CH₂⁷⁺ as a scalene triangle: a lower bound from the local energy of a combination of Slater functions

An electron moves around these fixed nuclei, with positions (x, y, z) in bohr:
  1: charge 6 at (0, 0, 0)
  2: charge 1 at (0.18, −0.2, 0)
  3: charge 1 at (0.41, −0.01, 0)
E is the ground-state energy. In atomic units, without the constant repulsion between the nuclei, H = −∇²/2 + V, where V is the sum over the nuclei of −(charge)/(distance from the nucleus). Write Δ for ∇².
A variational calculation with many Gaussians gives E ≈ −23.941 (computed). The task is to prove a lower bound without a basis set.

Terms that are alike share a coefficient, and are written as sums:
  Σ is over all the nuclei
  Σ_A is over nucleus 1
  Σ_C is over nucleus 3
  Σ_K is over the pair (1, 2), 0.27 apart
  Σ_L is over the pair (2, 3), 0.30 apart
  Σ_M is over the pair (1, 3), 0.41 apart
  Σ_T is over the triple (1, 2, 3)
Inside a sum, a, b and d are the electron's distances from the first, second and third nucleus. So |∇a| = 1 and Δa = 2/a, and c = ∇a·∇b is the cosine of the angle between the directions to the two nuclei. Also r² = x² + y² + z².

For a positive function P, which may have cusps but no kink across a surface, the local energy of φ = P is
  W = Hφ/φ = V − ΔP/(2P).
For any state ψ, integration by parts gives ⟨ψ|H − W|ψ⟩ = ∫|∇ψ − ψ∇φ/φ|²/2 ≥ 0, so E ≥ inf W (Barta's inequality). If P is a linear combination of fixed functions, W ≥ a given bound is one linear constraint on the coefficients for each point, so the best bound comes from linear programs, and needs no integrals. Only a few constraints are active. Adding a multiple of f to P changes W at the rate ((V − W)f − Δf/2)/P. The sum of these rates, weighted by the active constraints' Lagrange multipliers, is the rate at which the best bound starts to change, so it gives the coefficient's sign. The exception is an f that outgrows P far away, as a negative coefficient would then make P negative. Limits are for ε → 0⁺. Where W diverges, the constraint is that its leading coefficient is not negative, and the rates are those of that coefficient. The rates use the printed coefficients. Multipliers and optimized values are only computed. The multipliers add up to 1, apart from those where W diverges, and negligible ones are left out. “Proved” means that P > 0 and W ≥ the bound were verified for all configurations by interval arithmetic on boxes, with 1/r as a coordinate far away, and with each pole bounded through its coefficient. Proved bounds are rounded down, and the gaps and their percentages come from the bounds and E as printed.

Far away, W tends to −k²/2 if P falls off as exp(−kr), so the bound can only approach E if k ≤ √(−2E) ≈ 6.92. Start with equal orbitals on all the nuclei, P = Σ(exp(−6.3a)). At a nucleus, W has a pole with coefficient 6.3/P minus the charge. For one nucleus of each kind:
  nucleus 1: P ≈ 1.259, coefficient −0.996
  nucleus 2: P ≈ 1.336, coefficient 3.716
  nucleus 3: P ≈ 1.228, coefficient 4.130
A negative pole leaves W unbounded below, so this gives no bound.

Each new term comes from a scan of simple ones, with exponents and constants sized from the variational calculation. Every candidate in turn is added, with all the coefficients roughly optimized, and is set aside if that fails or makes them very large. One of the rest is picked by how close its bound comes to the computed E, with a penalty for a long formula. The other candidates shown are sampled afterwards, favouring those that gain, but leaving out any that beat it or nearly tie. Pairs of the candidates shown are tried too, though some may be skipped. A pair is kept only if it looks clearly better than those tried that include the term picked and have no tiny coefficient. The search also tries dropping a term that it added earlier. These tries are reported only when they are adopted.

Round 1. About 130 candidates are tried for a term βf, including these:
  f = Σ_M(exp(−6.3a)/(0.2 + b)), Δf = Σ_M((−12.6/(a(0.2 + b)) + 39.69/(0.2 + b) − 2/(b(0.2 + b)²) + 12.6c/(0.2 + b)² + 2/(0.2 + b)³) exp(−6.3a)).
  f = Σ_K(exp(−6.3a − 3.15b)), Δf = Σ_K((−12.6/a − 6.3/b + 9.9225(5 + 4c)) exp(−6.3a − 3.15b)).
  f = Σ_M(exp(−6.3a)/(0.5 + b)), Δf = Σ_M((−12.6/(a(0.5 + b)) + 39.69/(0.5 + b) − 2/(b(0.5 + b)²) + 12.6c/(0.5 + b)² + 2/(0.5 + b)³) exp(−6.3a)).
  f = Σ_M(exp(−1.26a − 5.04b)), Δf = Σ_M((−2.52/a − 10.08/b + 1.5876(17 + 8c)) exp(−1.26a − 5.04b)).
With all the coefficients optimized again:
  f | best β | bound
  Σ_M(exp(−6.3a)/(0.2 + b)) | 13 | −30.0
  Σ_K(exp(−6.3a − 3.15b)) | 10 | −36.2
  Σ_M(exp(−6.3a)/(0.5 + b)) | 17 | −27.6
  Σ_M(exp(−1.26a − 5.04b)) | no bound
Keep Σ_M(exp(−6.3a)/(0.5 + b)), so that P = Σ(exp(−6.3a)) + β Σ_M(exp(−6.3a)/(0.5 + b)).
With β = 16, E ≥ −27.6 is proved, which leaves a gap of 3.7 to the computed E.
At the optimum, the active constraints are:
  (1) (−0.13, −0.05, 0), 0.14 from nucleus 1: multiplier 0.96
  (2) (0.11, −0.18, 0), 0.073 from nucleus 2: multiplier 0.04

Round 2. About 130 candidates are tried for a term γf, including these:
  f = Σ_L(b exp(−6.3a)), Δf = Σ_L((2/b − 12.6b/a + 39.69b − 12.6c) exp(−6.3a)). It outgrows P far away, so γ ≥ 0.
  f = Σ_L(ab exp(−3.15a − 3.15b)), Δf = Σ_L((2a/b + 2b/a − 6.3a(2 + c) − 6.3b(2 + c) + 2c + 19.845ab(1 + c)) exp(−3.15a − 3.15b)). It outgrows P far away, so γ ≥ 0.
  f = Σ_A(exp(−6.3a)/(0.5 + a)), Δf = Σ_A((−12.6/(a(0.5 + a)) + 39.69/(0.5 + a) − 2/(a(0.5 + a)²) + 12.6/(0.5 + a)² + 2/(0.5 + a)³) exp(−6.3a)).
  f = Σ_M(exp(−6.3a)/(0.2 + b)).
With all the coefficients optimized again:
  f | rates at (1), (2) | weighted sum | best γ | bound
  Σ_L(b exp(−6.3a)) | −0.13, 1.9 | −0.049 | no gain (meaning under about 1% of what is left to gain)
  Σ_L(ab exp(−3.15a − 3.15b)) | −0.020, −0.13 | −0.024 | no gain
  Σ_A(exp(−6.3a)/(0.5 + a)) | 0.38, −0.73 | 0.34 | 0.26 | −27.5
  Σ_M(exp(−6.3a)/(0.2 + b)) | −0.19, −0.43 | −0.20 | −4.8 | −26.5
Keep Σ_M(exp(−6.3a)/(0.2 + b)), so that P = Σ(exp(−6.3a)) + β Σ_M(exp(−6.3a)/(0.5 + b)) + γ Σ_M(exp(−6.3a)/(0.2 + b)).
With γ = −5 and β = 17, E ≥ −26.6 is proved, which leaves a gap of 2.7.

Round 3. About 130 candidates are tried for a term δf, including these:
  f = y exp(−10√(0.1 + r²)), Δf = (100r²y/(0.1 + r²) + 10r²y/((0.1 + r²)√(0.1 + r²)) − 50y/√(0.1 + r²)) exp(−10√(0.1 + r²)).
  f = y exp(−10√(0.05 + r²)), Δf = (100r²y/(0.05 + r²) + 10r²y/((0.05 + r²)√(0.05 + r²)) − 50y/√(0.05 + r²)) exp(−10√(0.05 + r²)).
  f = Σ_K((a + b) exp(−3.15a − 3.15b)), Δf = Σ_K((2/a − 6.3(a + b)/a + 2/b − 6.3(a + b)/b − 12.6(1 + c) + 19.845(1 + c)(a + b)) exp(−3.15a − 3.15b)). It outgrows P far away, so δ ≥ 0.
  f = Σ_K(ab exp(−10a − 10b)), Δf = Σ_K((2a/b + 2b/a − 20a(2 + c) − 20b(2 + c) + 2c + 200ab(1 + c)) exp(−10a − 10b)).
  f = Σ_T((a + b + d) exp(−2.1a − 2.1b − 2.1d)). It outgrows P far away, so δ ≥ 0.
  f = Σ_M((a + b)² exp(−3.15a − 3.15b)), Δf = Σ_M((4(a + b)/a − 6.3(a + b)²/a + 4(a + b)/b − 6.3(a + b)²/b + 4(1 + c) − 25.2(1 + c)(a + b) + 19.845(1 + c)(a + b)²) exp(−3.15a − 3.15b)). It outgrows P far away, so δ ≥ 0.
  f = Σ_K((a − b)² exp(−3.15a − 3.15b)), Δf = Σ_K((4(a − b)/a − 6.3(a − b)²/a − 4(a − b)/b − 6.3(a − b)²/b + 4(1 − c) + 19.845(1 + c)(a − b)²) exp(−3.15a − 3.15b)).
With all the coefficients optimized again:
  f | best δ | bound
  y exp(−10√(0.1 + r²)) | −13 | −25.93
  y exp(−10√(0.05 + r²)) | −5.0 | −25.89
  Σ_K((a + b) exp(−3.15a − 3.15b)) | no gain
  Σ_K(ab exp(−10a − 10b)) | 58 | −26.17
  Σ_T((a + b + d) exp(−2.1a − 2.1b − 2.1d)) | no gain
  Σ_M((a + b)² exp(−3.15a − 3.15b)) | no gain
  Σ_K((a − b)² exp(−3.15a − 3.15b)) | −2.0 | −26.20
Keep y exp(−10√(0.05 + r²)), so that P = Σ(exp(−6.3a)) + β Σ_M(exp(−6.3a)/(0.5 + b)) + γ Σ_M(exp(−6.3a)/(0.2 + b)) + δy exp(−10√(0.05 + r²)).
With δ = −5, γ = −4 and β = 12.6, E ≥ −25.91 is proved, which leaves a gap of 2.0.

So far, P = Σ(exp(−6.3a)) + 12.6 Σ_M(exp(−6.3a)/(0.5 + b)) − 4 Σ_M(exp(−6.3a)/(0.2 + b)) − 5y exp(−10√(0.05 + r²))
gives E ≥ −25.91. The gap is 8.2% of the binding energy, −E.

The search went further, and tried other values of k. Those steps are left out, as each gained little or was not proved, but they did lead to a better bound. The best one proved is E ≥ −25.52, which leaves a gap of 1.6, and comes from
  P = Σ(exp(−6.3a)) + 15.5 Σ_M(exp(−6.3a)/(0.5 + b)) − 4.7 Σ_M(exp(−6.3a)/(0.2 + b)) − 5y exp(−10√(0.05 + r²)) + 2 exp(−10√(0.05 + r²)) − 13 Σ_C(a² exp(−10a)).